24 + 4 unequal charges on the sphere S² with the inverse-cube repulsion 1/r³

28 classical particles lie on the unit sphere in ℝ³: 24 of kind A with charge q = 1 and 4 of kind B with charge q = 3. A pair at chord distance r has the energy qq′ times 1/r³. Enclose the lowest total energy E₀.

Bounds are rounded outwards (lower ones down, upper ones up). Unless stated otherwise, gaps come from the printed bounds, and shares of the gap are rounded so that they add up.

With t = x·y = 1 − r²/2, two unit charges have f(t) = 1/(2 − 2t)^(3/2). The zonal polynomials of S² are P₁ = t, P₂ = (3t² − 1)/2, P₃ = (5t³ − 3t)/2, P₄ = (35t⁴ − 30t² + 3)/8, … By the addition theorem, Σ_ij z_i z_j P_k(t_ij) ≥ 0 for any weights z.

First take z = q. Then any h = Σ c_k P_k ≤ f with c₁, c₂, … ≥ 0 gives E₀ ≥ [1296c₀ − 60h(1)]/2, as Σq = 36 and Σq² = 60. That is the Delsarte–Yudin problem for M = 108/5 ≈ 21.6 equal particles. If their low multipoles vanished, a particle's partners would have Σ t^j = M⟨t^j⟩ − 1, with the uniform average ⟨t^j⟩, that is −1, 6.2, −1, 3.32, −1, 2.0857, … The best h of degree m touches f at the nodes t of their Gauss or Radau rule, with weights w, and proves 30 Σ w f. The table skips some m, and uses the unrounded t and w.
m | t (w) | f(t) | lower bound
1 | −0.049 (20.6) | 0.3293 | 203
2 | −1 (5.11), 0.265 (15.49) | 0.1250, 0.5614 | 280
3 | −0.603 (10.14), 0.490 (10.46) | 0.1741, 0.9699 | 357
4 | −1 (2.22), −0.341 (10.31), 0.587 (8.07) | 0.1250, 0.2277, 1.332 | 401.1
5 | −0.797 (5.42), −0.092 (8.83), 0.650 (6.35) | 0.1468, 0.3099, 1.711 | 431.7
7 | −0.920 (2.3), −0.546 (5.69), 0.072 (7.16), 0.680 (5.45) | 0.1329, 0.1839, 0.3953, 1.954 | 444.9

A single h touches f at the same t for all pairs, whatever their charges. Instead give pairs of the kinds a and b their own h_ab = c_ab + Σ G_k[a, b] P_k ≤ f. If the matrices G_k are positive semidefinite, each multipole term T_k = ½ Σ_ij q_i q_j G_k[a_i, a_j] P_k(t_ij) is nonnegative, and E is a constant plus Σ_pairs qq′(f − h_ab) + Σ T_k. A certificate of degree 4, checked in interval arithmetic, is
h_AA = 0.8969 + 1.831 P₁ + 1.743 P₂ + 1.264 P₃ + 0.58 P₄
h_AB = 0.8349 + 1.507 P₁ + 1.297 P₂ + 0.797 P₃ + 0.297 P₄
h_BB = 0.7529 + 1.241 P₁ + 0.966 P₂ + 0.506 P₃ + 0.153 P₄
The G_k pass an exact positivity test, with determinants 0.0012, 0.0015, 0.0044, 0.00053. The constant is qq′c_ab for each pair, less ½q² Σ_k G_k[a, a] for each particle:
E₀ ≥ 276 × 0.8969 + 288 × 0.8349 + 54 × 0.7529 − 12 × 5.418 − 18 × 2.866 = 412.0482.

Semidefinite programs give the best certificates. The middle columns are the dual optimum's nearest shell with at least 0.05 partners, as t (partners), and are uncertified.
degree | A around A | A around B | B around B | lower bound | seconds
1 | −0.012 (23) | −0.068 (24) | −0.126 (3) | 204 | 0.05
2 | 0.313 (16.75) | 0.238 (19.38) | 0.155 (1.73) | 281 | 0.07
4 | 0.649 (9.01) | 0.549 (9.19) | 0.425 (1.49) | 412.4 | 0.1
6 | 0.758 (5.4) | 0.635 (7.69) | 0.45 (0.55) | 473.0 | 0.2
9 | 0.78 (4.36) | 0.68 (6.7) | −0.001 (1.19) | 489.33 | 0.3
15 | 0.782 (4.28) | 0.679 (6.71) | −0.021 (1.43) | 489.81 | 0.5
24 | 0.782 (4.28) | 0.679 (6.7) | −0.023 (1.45) | 489.83 | 0.95

The best of 800 numerical descents (point group C4) has its nearest pairs in these ranges (up to four in a row).
pairs | t (partners) | energy of all such pairs
A around A | 0.81 to 0.75 (4), 0.63 to 0.6 (0.33), 0.45 to 0.19 (5.67), 0.05 to −0.42 (7) | 259.639
A around B | 0.7 to 0.61 (7), 0.2 to 0.18 (5), −0.03 (1), −0.24 (1) | 216.903
B around B | 0.05 (2), −0.9 (1) | 16.200
So 489.83 ≤ E₀ ≤ 492.75. Relative to the upper bound, the gap is 9.7% with a single h of degree 7, and with matrices 59% at degree 1, 43% at 2, 16% at 4, 4.0% at 6, 0.69% at 9, 0.60% at 15 and 0.59% at 24.

From unrounded values, the last gap comes from f − h on AA pairs (34%), f − h on AB pairs (13%), T₇ (8%), T₈ (7%) and other terms, each no larger (38% in all). In the degree-24 certificate, the top eigenvectors of G₁, G₂, …, times the charges, weight a B 2.17, 1.93, 1.65, 1.33, 0.97, 0.54, 0.01, −0.77 times as much as an A, against the charge ratio 3.